Lowest level of a polyomino of 18 squares with free and attractive walls

A B · · ·
C D E F ·
G H I J K
L M N O ·
P Q · R ·

In the union of these 18 unit squares, a particle has the energy ∫|∇ψ|² + ∮αψ², so that ∂ψ/∂n + αψ = 0 on the boundary. Here α = −1 along the bottom of N; and α = 0 (free, or Neumann) on every other wall. Bound the lowest eigenvalue λ, in the continuum. How does λ respond to a change of one wall?

Bounds are rounded outwards (lower ones down, upper ones up). Gaps come from the printed bounds.

A constant ψ gives λ ≤ (−1×1)/18 = −1/18. Along a straight run of squares, the energy per unit probability is at least the lowest level of an interval with the same length and end coefficients.

direction | runs | length | α at the ends | level ≥
along x | AB, PQ | 2 | 0, 0 | 0
along x | CDEF, LMNO | 4 | 0, 0 | 0
along x | GHIJK | 5 | 0, 0 | 0
along x | R | 1 | 0, 0 | 0
along y | ACGLP, BDHMQ | 5 | 0, 0 | 0
along y | EIN | 3 | −1, 0 | −1.010
along y | FJOR | 4 | 0, 0 | 0
along y | K | 1 | 0, 0 | 0

No square's two runs are cheaper than E's, so slicing gives λ ≥ −1.01.

From above, try a piecewise bilinear ψ with these corner values:

10 10 10  ·  ·  ·
10 10 11 11 12  ·
11 11 12 12 12 13
12 13 14 14 14 12
13 14 19 20 16  ·
13 14 14 17 18  ·

Summed over A to R, ∫|∇ψ|² = (0 + 4 + 6 + 12 + 6 + 4 + 16 + 30 + 24 + 24 + 12 + 12 + 124 + 184 + 136 + 6 + 100 + 40)/6 = 370/3 and ∫ψ² = (3600 + 3784 + 3972 + 4362 + 4764 + 4972 + 4978 + 5640 + 6096 + 6096 + 5856 + 6090 + 8158 + 10192 + 9280 + 6564 + 8416 + 11356)/36 = 28544/9. The integral of ψ² is 1141/3 where α = −1. So λ ≤ −2313/28544 ≤ −0.08103.

Hersch's method gives each shared edge its own number p, and adds p∫ψ² over that edge to the energy on one side and −p∫ψ² on the other, which changes nothing in total. Each square then separates into intervals with these Robin coefficients at their ends (α at walls), and λ is at least the lowest square's level. The table gives each interval's two coefficients and its ground state, with rounded constants and coordinates measured within the square, and adds up the exact levels, each rounded down.

square | x ends: ground state | y ends: ground state | level ≥
A | (0, −0.03): cosh(0.174x) | (−0.11, 0): cosh(0.338(1−y)) | −0.031 − 0.115 = −0.146
B | (0.03, 0): cos(0.172(1−x)) | (−0.17, 0): cosh(0.424(1−y)) | 0.029 − 0.181 = −0.152
C | (0, −0.07): cosh(0.268x) | (−0.17, 0.11): cosh(0.283(1−y) + 0.41) | −0.072 − 0.081 = −0.153
D | (0.07, −0.14): cosh(0.286x + 0.25) | (−0.2, 0.17): cosh(0.254(1−y) + 0.81) | −0.082 − 0.065 = −0.147
E | (0.14, −0.03): cos(0.319x − 0.41) | (−0.23, 0): cosh(0.499(1−y)) | 0.102 − 0.249 = −0.147
F | (0.03, 0): cos(0.172(1−x)) | (−0.17, 0): cosh(0.424(1−y)) | 0.029 − 0.181 = −0.152
G | (0, −0.21): cosh(0.475x) | (−0.08, 0.17): cos(0.272y + 0.29) | −0.226 + 0.074 = −0.152
H | (0.21, −0.09): cos(0.312x − 0.59) | (−0.36, 0.2): cosh(0.495(1−y) + 0.43) | 0.097 − 0.245 = −0.148
I | (0.09, −0.03): cos(0.237x − 0.36) | (−0.35, 0.23): cosh(0.457(1−y) + 0.55) | 0.056 − 0.209 = −0.153
J | (0.03, 0.14): cos(0.406x − 0.074) | (−0.39, 0.17): cosh(0.555(1−y) + 0.32) | 0.164 − 0.309 = −0.145
K | (−0.14, 0): cosh(0.383(1−x)) | (0, 0): 1 | −0.147
L | (0, −0.18): cosh(0.437x) | (−0.03, 0.08): cos(0.216y + 0.14) | −0.192 + 0.046 = −0.146
M | (0.18, −0.69): cosh(0.870x + 0.21) | (0.28, 0.36): cos(0.778y − 0.35) | −0.757 + 0.605 = −0.152
N | (0.69, 0.53): cos(1.05x − 0.58) | (−1, 0.35): cosh(1.12(1−y) + 0.32) | 1.101 − 1.251 = −0.150
O | (−0.53, 0): cosh(0.799(1−x)) | (0.14, 0.39): cos(0.703y − 0.20) | −0.639 + 0.494 = −0.145
P | (0, −0.17): cosh(0.424x) | (0, 0.03): cos(0.172y) | −0.181 + 0.029 = −0.152
Q | (0.17, 0): cos(0.401(1−x)) | (0, −0.28): cosh(0.555y) | 0.160 − 0.309 = −0.149
R | (0, 0): 1 | (0, −0.14): cosh(0.383y) | −0.147

Hence λ ≥ −0.153, set by C and I. Subdividing tightens this. Each row below uses the optimal p on its grid for the lower bound, and Rayleigh–Ritz with piecewise biquadratic functions for the upper one. Graded parts grow as 1:3:5:… from both ends.

parts per side | numbers p | functions | lower | upper | gap/(−upper) | time
1 | 25 | 95 | −0.149 | −0.112 | 33% | 10 ms
2 equal | 122 | 333 | −0.132 | −0.116 | 14% | 20 ms
4 graded | 532 | 1241 | −0.1226 | −0.1186 | 3.4% | 50 ms
8 graded | 2216 | 4785 | −0.1201 | −0.1190 | 0.92% | 0.2 s
16 graded | 9040 | 18785 | −0.11937 | −0.11911 | 0.22% | 1.0 s

With a single wall changed, the same two methods give these enclosures of λ, for six of the 14 walls.

wall | α | lower | upper
left of ACGLP | 0 → ∞ | −0.01520 | −0.01458
left of R | 0 → ∞ | −0.0139 | −0.0082
bottom of PQ | 0 → ∞ | −0.05205 | −0.05148
right of OR | 0 → ∞ | 0.00134 | 0.00298
right of F | 0 → ∞ | −0.0655 | −0.0634
right of K | 0 → ∞ | −0.08752 | −0.08702